Boundary terms in a cluster bound for the extended Hubbard model of polythiophene

An infinite chain of C4H2S units is modelled by one π orbital on each of the sites A, B, C, D (carbon); E (sulfur). Each cell's bonds, with the far end's cell offset in brackets, are of four types:
  α: A–B, C–D, with t = 2.6
  β: B–C, with t = 2.2
  γ: D–A(1), with t = 2.2
  δ: A–E, D–E, with t = 1.7
Coordination numbers are 3 for A and D, and 2 for B, C and E.

  H = Σ_bonds [−t T_ij + V q_i q_j] + Σ_sites (U/2) q_i²,

with T_ij = Σ_σ (c†_iσ c_jσ + h.c.) and q_i = n_i − Z_i. Here V = 2 and U = 6; Z = 1 on A, B, C and D; Z = 2 on E. Energies are in eV. There are n = 7/5 electrons per site, or 7 per cell (the neutral chain has 6 per cell, so it is doped), and e is the ground-state energy per site.

Take the cluster A0 B0 C0 D0 E0 A1, with sites numbered 1 to 6 in that order. Sites are named by position, so B1 is site B of cell 1. Which equalities between the means of equivalent operators raise its lower bound on e most, starting from equal weights?

Bounds are rounded outwards (lower ones down, upper ones up), and a tiny safety margin can shift even round values. Gaps and percentages come from the printed numbers.

Averaging a ground state over the lattice's symmetries keeps its energy and gives equivalent terms equal means. The equivalent sites are A ~ D and B ~ C. So if a cluster operator h has the same total coefficient, for each type of term, as one cell of H − μ Σ q_i, then 5e − μ = ⟨h⟩, which is at least the lowest level λ of h over all sectors of particle number and Sᶻ. Each bound has its own best μ, and a cluster's means refer to a mixture of the lowest states of h with the right density. The cluster has the bonds α 12 34, β 23, γ 46, δ 15 45. Equal weights give
  h = −2.6(T_12 + T_34) − 2.2(T_23 + T_46) − 1.7(T_15 + T_45) + 2(q_1² + q_4² + q_6²) + 3(q_2² + q_3² + q_5²) + 2(q_1 q_2 + q_1 q_5 + q_2 q_3 + q_3 q_4 + q_4 q_5 + q_4 q_6) − μ[(2/3)(q_1 + q_4 + q_6) + (q_2 + q_3 + q_5)],
and e ≥ −1.7664 at μ ≈ 6.05. The largest sector has 400 states. Some of the means that should agree are (uncertified)
  q_1² 0.424, q_4² 0.476, q_6² 0.589;
  q_2² 0.438, q_3² 0.567;
  T_12 1.517, T_34 1.189;
  q_1 q_2 −0.210, q_3 q_4 −0.234;
  T_15 0.413, T_45 0.475;
  q_1 q_5 −0.048, q_4 q_5 −0.027;
  q_1 0.185, q_4 −0.095, q_6 0.524;
  q_2 0.199, q_3 0.483.

Upper bounds come from trial states. Uncorrelated sites, filled at random so as to minimize just the on-site terms, have energy 0.7. A Hartree–Fock state in a doubled cell (local spins up to 0.12, hardly any net spin) gives e ≤ −1.3023. Matrix-product states of bond dimension 16, 40 and 100 give e ≤ −1.3824, −1.3967 and −1.3997. A gap is the distance from a lower bound to −1.3997, relative to the energy 0.7 + 1.3997 = 2.0997 gained over the uncorrelated sites.

If operators F and G are equivalent in the lattice, a multiple of F − G may be added to h, and the best one forces ⟨F⟩ = ⟨G⟩. We write X_ij = Σ_σ (c†_iσ c_jσ + h.c.)(n_i,−σ − ½). For the five types of operator whose means disagree most, among simple ones on up to three orbitals, imposing just the most violated relation gives
  q_6 − q_4, with mean 0.619: e ≥ −1.6840;
  q_3 T_12 − q_2 T_34, with mean 0.558: e ≥ −1.7228;
  X_64 − X_46, with mean 0.520: e ≥ −1.6799;
  q_6 q_4² − q_4 q_6², with mean 0.502: e ≥ −1.6769;
  q_3² T_12 − q_2² T_34, with mean 0.404: e ≥ −1.7325.
Each step below makes such trials and keeps the best, reoptimizing all coefficients. An arrow is a translation, and ~ another symmetry.
step | F | G | their sites | ⟨F⟩, ⟨G⟩ before | both after | lower bound | its rise as a share of the starting gap
1 | q_6 q_4² | q_4 q_6² | A1 D0 ~ D0 A1 | 0.280, −0.222 | 0.028 | −1.6769 | 24%
2 | T_12 | T_34 | A0 B0 ~ C0 D0 | 1.453, 1.010 | 1.225 | −1.6329 | 12%
3 | X_12 | X_43 | A0 B0 ~ D0 C0 | 0.289, 0.104 | 0.156 | −1.6187 | 3.9%
4 | q_1² T_24 | q_4² T_13 | A0 B0 D0 ~ D0 A0 C0 | −0.116, −0.254 | −0.190 | −1.6078 | 3.0%
5 | q_4² T_35 | q_1² T_25 | D0 C0 E0 ~ A0 B0 E0 | −0.079, −0.181 | −0.123 | −1.6026 | 1.4%
6 | q_3² q_4² | q_1² q_2² | C0 D0 ~ A0 B0 | 0.232, 0.195 | 0.221 | −1.6001 | 0.7%
7 | q_6 | q_4 | A1 ~ D0 | 0.296, 0.231 | 0.246 | −1.5971 | 0.8%
8 | T_24 | T_13 | B0 D0 ~ A0 C0 | −0.431, −0.504 | −0.465 | −1.5952 | 0.5%
9 | q_4² | q_6² | D0 ~ A1 | 0.462, 0.442 | 0.461 | −1.5928 | 0.7%
10 | X_15 | X_45 | A0 E0 ~ D0 E0 | 0.095, 0.073 | 0.079 | −1.5916 | 0.3%
11 | T_35 | T_25 | C0 E0 ~ B0 E0 | −0.158, −0.182 | −0.171 | −1.5908 | 0.2%
12 | q_3 q_4 | q_1 q_2 | C0 D0 ~ A0 B0 | −0.109, −0.119 | −0.111 | −1.5904 | 0.1%

Steps 1, 3, 4, 5, 6, 8, 10 and 11 bring in operators that h did not contain. Rounded to three decimals, the final certificate, at μ = 5.116, adds to h
  0.315(q_6 q_4² − q_4 q_6²) + 0.895(T_12 − T_34) + 0.503(X_12 − X_43) + 0.234(q_1² T_24 − q_4² T_13) − 0.429(q_4² T_35 − q_1² T_25) + 0.718(q_3² q_4² − q_1² q_2²) + 1.66(q_6 − q_4) + 0.375(T_24 − T_13) + 1.118(q_4² − q_6²) + 1.077(X_15 − X_45) + 0.369(T_35 − T_25) + 0.376(q_3 q_4 − q_1 q_2).
With 0, 1, 2, … electrons the lowest levels are about 70.70, 50.50, 32.34, 18.88, 7.57, −2.30, −9.75, −11.84, −13.068, −13.067, −12.38, −8.39, −0.46. The proved minimum gives e ≥ [−13.0679 + 5.116]/5 ≥ −1.5904.

Optimizing the weights of H's terms imposes 10 relations and gives −1.5912. Whole families, with S_i the spin at i, P_ij = c†_i↑ c†_i↓ c_j↓ c_j↑ + h.c., Y_ij = Σ_σ (c†_iσ c_jσ + h.c.)(n_i,−σ − n_j,−σ)², S_ij = ½ c†_i σ c_j + h.c. (σ being the Pauli matrices) and R_kij = c†_k↑ c†_k↓ (c_i↓ c_j↑ + c_j↓ c_i↑) + h.c., add to that:
family | more relations | lower bound | share of that gap closed
+ R_kij | 14 | −1.5900 | 0.6%
+ q_k T_ij | 14 | −1.5901 | 0.6%
+ S_k·S_ij | 14 | −1.5902 | 0.5%
+ q_k² T_ij | 14 | −1.5903 | 0.5%
+ q_k S_i·S_j | 14 | −1.5905 | 0.4%
+ X_ij | 11 | −1.5905 | 0.4%
+ q_k² S_i·S_j | 14 | −1.5906 | 0.3%
+ Y_ij | 4 | −1.5908 | 0.2%
+ q_i q_j² | 11 | −1.5909 | 0.2%
+ S_i·S_j | 4 | −1.5910 | 0.1%
+ T_ij | 2 | −1.5910 | 0.1%
+ q_i² q_j² | 4 | −1.5911 | 0.1%
+ the families on up to two orbitals together | 42 | −1.5891 | 1.1%
+ the families on up to three orbitals together | 130 | −1.5889 | 1.2%
The first eight families' largest mismatches at the optimized weights are R_413 −0.041 against R_124 −0.051; q_1 T_24 −0.070 against q_4 T_13 −0.091; S_3·S_14 0.125 against S_2·S_14 0.115; q_1² T_24 −0.188 against q_4² T_13 −0.208; q_1 S_3·S_4 −0.031 against q_4 S_1·S_2 −0.035; X_41 −0.022 against X_14 −0.035; q_3² S_2·S_4 −0.055 against q_2² S_1·S_3 −0.059; Y_45 0.123 against Y_15 0.112.
The families q_k q_i q_j, q_i q_j and P_ij, with ten relations in all, gain next to nothing alone and have no row. The last row took 2 s from a warm start, and the twelve chosen relations reach 99.2% of its gain over their starting point.

The gap 0.1892 of the best bound splits among the terms of H by the difference of their uncertified means:
term | coefficient per site | mean in the bound | in the best trial state | part of the gap
q_i² on A and D | 1.2 | 0.462 | 0.454 | −0.010
q_i² on B and C | 1.2 | 0.461 | 0.455 | −0.007
q_i² on E | 0.6 | 0.088 | 0.084 | −0.002
T_ij on α bonds | −1.04 | 1.241 | 1.152 | 0.093
q_i q_j on α bonds | 0.8 | −0.113 | −0.097 | 0.013
T_ij on β bonds | −0.44 | 1.035 | 1.099 | −0.028
q_i q_j on β bonds | 0.4 | −0.065 | −0.086 | −0.008
T_ij on γ bonds | −0.44 | 1.237 | 1.011 | 0.099
q_i q_j on γ bonds | 0.4 | −0.114 | −0.062 | 0.021
T_ij on δ bonds | −0.68 | 0.380 | 0.355 | 0.017
q_i q_j on δ bonds | 0.8 | −0.048 | −0.047 | 0.001

Result: −1.5889 ≤ e ≤ −1.3997 eV, a gap of 9.0%. The lower bound comes from adding the families on up to three orbitals together, by a separate certificate that is not shown. The best mean-field energy found, −1.3023, is too high by 0.0974 to 0.2866.